Certified correlations of a spin-½ Heisenberg branched chain with four sites and one pendant spin per cell

Each cell n ∈ ℤ has spins aₙ, bₙ, cₙ and dₙ of length ½ (ħ = 1), and

H = Σₙ [aₙ·bₙ + aₙ·aₙ₊₁ + bₙ·cₙ + cₙ·dₙ].

Bound the mean of O = dₙ·aₙ₊₁, averaged over n, in every ground state, and then other correlations.

Bounds, including those on probabilities, are rounded outwards (lower ones down, upper ones up). Widths and probabilities come from the printed bounds.

The spectrum of O runs from −0.75 to 0.25. A matrix-product state of bond dimension χ = 48 has energy at most U = −1.7473 per cell. A ground state of H is a trial state for H + tΣₙO, so if that operator's energy is at least L(t), then t⟨O⟩ ≥ L(t) − U.

For t = 1, that operator is the sum of the translates of

K = a₁·b₁ + a₁·a₂ + b₁·c₁ + c₁·d₁ + d₁·a₂.

The sectors of K begin at −(3 + 2√5)/4 ≈ −1.86803 for total spin ½, −0.559 for 3/2 and 1.25 for 5/2. So ⟨O⟩ ≥ (−1.869 + 1.7473)/1 ≥ −0.122.

Averaged over translations, any state's density matrix on the consecutive sites d₁, a₂, b₂, c₂, d₂, a₃, b₃, c₃, d₃, a₄, b₄ (written d₁…b₄) has equal marginals on its first and last seven spins. Minimizing the energy over all such matrices, at round values of t picked with hindsight from the optimization below, gives:

t | L(t) | ⟨O⟩
−2 | −2.126 | ≤ 0.190
−1 | −1.925 | ≤ 0.178
−0.5 | −1.839 | ≤ 0.184
0.2 | −1.7505 | ≥ −0.016
0.5 | −1.734 | ≥ 0.026
1 | −1.772 | ≥ −0.025

With t optimized for each side, and shown rounded, the interval closes as follows. Each row rests on separate certificates, which are not printed. Widths are fractions of the operator's spectral range.

best cluster tried of each length, by L(0) | L(0) | best t (lower, upper) | ⟨O⟩ | width | time
a₁…a₂ | −1.928 | 1.0, −16 | −0.121 to 0.249 | 37% | 0.4 s
a₁…b₂ | −1.928 | 1.0, −16.4 | −0.121 to 0.249 | 37% | 0.09 s
a₁…c₂ | −1.916 | 0.984, −6.1 | −0.121 to 0.240 | 36% | 0.1 s
a₁…d₂ | −1.916 | 0.99, −6.1 | −0.115 to 0.240 | 36% | 0.2 s
a₁…a₃ | −1.781 | 0.554, −1.15 | 0.018 to 0.198 | 18% | 0.3 s
d₁…a₄ | −1.773 | 0.501, −0.89 | 0.024 to 0.180 | 16% | 0.7 s
d₁…b₄ | −1.771 | 0.487, −0.82 | 0.027 to 0.177 | 15% | 2 s

Without any U, d₁…b₄ allows −0.75 to 0.25; with U = −0.99999 (χ = 1), −0.708 to 0.25; with U = −1.601 (χ = 2), −0.167 to 0.243; with U = −1.71 (χ = 4), −0.035 to 0.208; with U = −1.744 (χ = 8), 0.021 to 0.181.

The same method bounds other means. The last two columns, from the density matrix that gives L(0) and from the trial state, are uncertified.

operator | spectral range | proved on d₁…b₄ | width | at L(0) | trial state
aₙ·bₙ | 1 | −0.620 to −0.371 | 25% | −0.505 | −0.534
aₙ·aₙ₊₁ | 1 | −0.404 to −0.198 | 21% | −0.313 | −0.261
bₙ·cₙ | 1 | −0.440 to −0.176 | 26% | −0.309 | −0.303
cₙ·dₙ | 1 | −0.714 to −0.537 | 18% | −0.643 | −0.649
dₙ·aₙ₊₁ | 1 | 0.027 to 0.177 | 15% | 0.112 | 0.097
aₙ·cₙ | 1 | 0.085 to 0.209 | 12% | 0.157 | 0.161
bₙ·dₙ | 1 | 0.140 to 0.242 | 10% | 0.205 | 0.204
cₙ·aₙ₊₁ | 1 | −0.182 to −0.002 | 18% | −0.090 | −0.075
dₙ·bₙ₊₁ | 1 | −0.253 to −0.032 | 22% | −0.143 | −0.115

These averages over n have consequences. The spins aₙ and bₙ are entangled for at least some n, as −0.371 < −0.25, the limit for separable states, and form a singlet with mean probability 62.1 to 87.0%. The spins cₙ and dₙ are entangled for at least some n, as −0.537 < −0.25, and form a singlet with mean probability 78.7 to 96.4%.